From density inequalities to an energy bound: Sm²⁹⁺

Sm²⁹⁺ (arsenic-like samarium) has 33 electrons and a fixed nucleus, with H = Σᵢ(−½∇ᵢ² − 62/rᵢ) + W (continuum, nonrelativistic, atomic units), where W sums 1/rᵢⱼ over 528 pairs. A state with density ρ has kinetic energy T ≥ K∫ρ^(5/3) with K = 2.235 (Lieb–Thirring, with Frank, Hundertmark, Jex and Nam's constant), and ⟨W⟩ ≥ D(ρ) − C∫ρ^(4/3) with C = 1.68 (Lieb–Oxford), where D is the Hartree energy. Use them to bound Sm²⁹⁺'s lowest energy E.

Bounds are rounded outwards (lower ones down, upper ones up). Gaps and percentages come from the printed numbers.

The Hartree–Fock determinant [Ar] 3d¹⁰ 4s² 4p³ ⁴S° gives E ≤ −9607. It has T = 9608 against K∫ρ^(5/3) = 7089, and a repulsion 188 below its Hartree energy against the allowance C∫ρ^(4/3) = 406 (ρ spherically averaged). So Lieb–Thirring gives away 2519, or 26% of T, and Lieb–Oxford 218.

Without W, Lieb–Thirring gives E ≥ −1.471 × 62² × 33^(1/3) ≥ −18138, where the exact shells give −62²(2/2 + 8/8 + 18/18 + 5/32) ≥ −12133. To keep W, use D(ρ) ≥ ∫Vρ − D(σ), which drops D(ρ − σ) ≥ 0. Here σ is a sum of Gaussians of charges q and radii a, with the potential V = Σq erf(r/a)/r. Then E ≥ 33μ − D(σ) + ∫min[Kρ^(5/3) − Cρ^(4/3) − (62/r − V + μ)ρ], minimized over ρ at each point. With (q, a) = (0.44, 0.005), (2.6, 0.024), (9, 0.074), (20.8, 0.2) and μ = −59, E ≥ −15060. That is still 2927 below the bare shells.

Instead, apply Lieb–Thirring only to a share ε of T, just to tame the concave term, and keep the rest exact. As f(ρ) = εKρ^(5/3) − Cρ^(4/3) ≥ −C²ρ/(4εK), that costs about εT + 33C²/(4εK) = 9608ε + 10.4/ε, which suggests ε ≈ 0.033. The full bound is best at ε = 0.032, which leaves 33 electrons in h = −0.484∇² − 62/r + V − C²/(0.128K), a shift of about 9.87. Then (q, a) = (1.3, 0.014), (5.8, 0.058), (17.8, 0.18), (8.1, 0.41) gives D(σ) ≤ 2469.15 (the unrounded sum of self-energies near 48.2, 231, 702, 63.8 and cross terms near 143, 145, 29.0, 616, 128, 363) and, per electron, the lower bounds 1s² −1695.96, 2s² −303.85, 2p⁶ −290.14, 3s² −100.01, 3p⁶ −94.17, 3d¹⁰ −83.52, 4s² −51.10, 4p³ −48.73, so E ≥ −7589.09 − 2469.15 ≥ −10059.

A better line under f is a tangent to its convex envelope g, taken at the local value of σ: f(ρ) ≥ g(σ) + g′(σ)(ρ − σ). For ε = 0.044, g = f above ρ = (C/(2εK))³ = 623, where the determinant has about 8.8 electrons. Now h = −0.478∇² − 62/r + V + g′(σ), with (q, a) = (0.18, 0.0073), (1.3, 0.017), (5.7, 0.06), (17.9, 0.18), (8, 0.41). The tables give its terms at a few radii (adding V's parts as rounded), and then its filled levels beside the unscreened ones.

r | σ | V | g′(σ)
0.01 | 51500 | 17 + 77 + 106 + 112 + 22 = 334 | 144
0.02 | 16800 | 9 + 59 + 103 + 112 + 22 = 305 | 50.1
0.05 | 2910 | 4 + 26 + 87 + 109 + 22 = 248 | 1.43
0.1 | 719 | 2 + 13 + 56 + 102 + 22 = 195 | −6.91
0.2 | 177 | 0.9 + 6.5 + 28.5 + 79.1 + 20.4 = 135.4 | −7.18
0.5 | 4.96 | 0.4 + 2.6 + 11.4 + 35.8 + 14.6 = 64.8 | −7.18
1 | 0.0544 | 0.2 + 1.3 + 5.7 + 17.9 + 8.0 = 33.1 | −7.18

subshell | electrons | −62²/(1.912n²) | determinant's orbital energy | level ≥
1s | 2 | −2010 | −1673 | −1643.82
2s | 2 | −503 | −300 | −298.30
2p | 6 | −503 | −287 | −286.72
3s | 2 | −223 | −94.7 | −97.03
3p | 6 | −223 | −88.6 | −91.69
3d | 10 | −223 | −77.7 | −81.69
4s | 2 | −126 | −42.7 | −48.42
4p | 3 | −126 | −40.5 | −46.20

With D(σ) ≤ 2487.17 (the unrounded sum of self-energies near 1.77, 39.7, 216, 710, 62.3 and cross terms near 14.3, 19.2, 20.2, 3.96, 134, 145, 28.6, 607, 124, 361) and ∫[σg′(σ) − g(σ)] ≤ 103.78, E ≥ −7401.10 − 2487.17 − 103.78 ≥ −9993. Other shares, with σ refitted, give:

ε | constant shift: E ≥ | tangent: E ≥ | gain
0.01 | −10559 | −10558 | 1
0.02 | −10135 | −10122 | 13
0.09 | −10469 | −10076 | 393
0.2 | −11829 | −10381 | 1448

Evaluating each step in the determinant splits the gap (uncertified):

step | constant, ε = 0.032 | tangent, ε = 0.044
Lieb–Oxford | 218 | 218
Lieb–Thirring on εT | 81 | 111
replacing f by a line | 147 | 52
D(ρ − σ) | 1 | 1
the rest (orbital relaxation, mesh and rounding) | 5 | 4

The pointwise, constant and tangent bounds miss the determinant by 57%, 4.7% and 4.0% of its energy. In the last, Lieb–Oxford causes 56% of the gap. The bound −9993 closes 85% of the bare shells' gap. Onsager's smearing, which needs no share of T, gives the best bound, E ≥ −9783. The pointwise, constant and tangent bounds took 0.5, 0.9 and 5 seconds, but the constant one started from the σ of Onsager's bound, which took 4.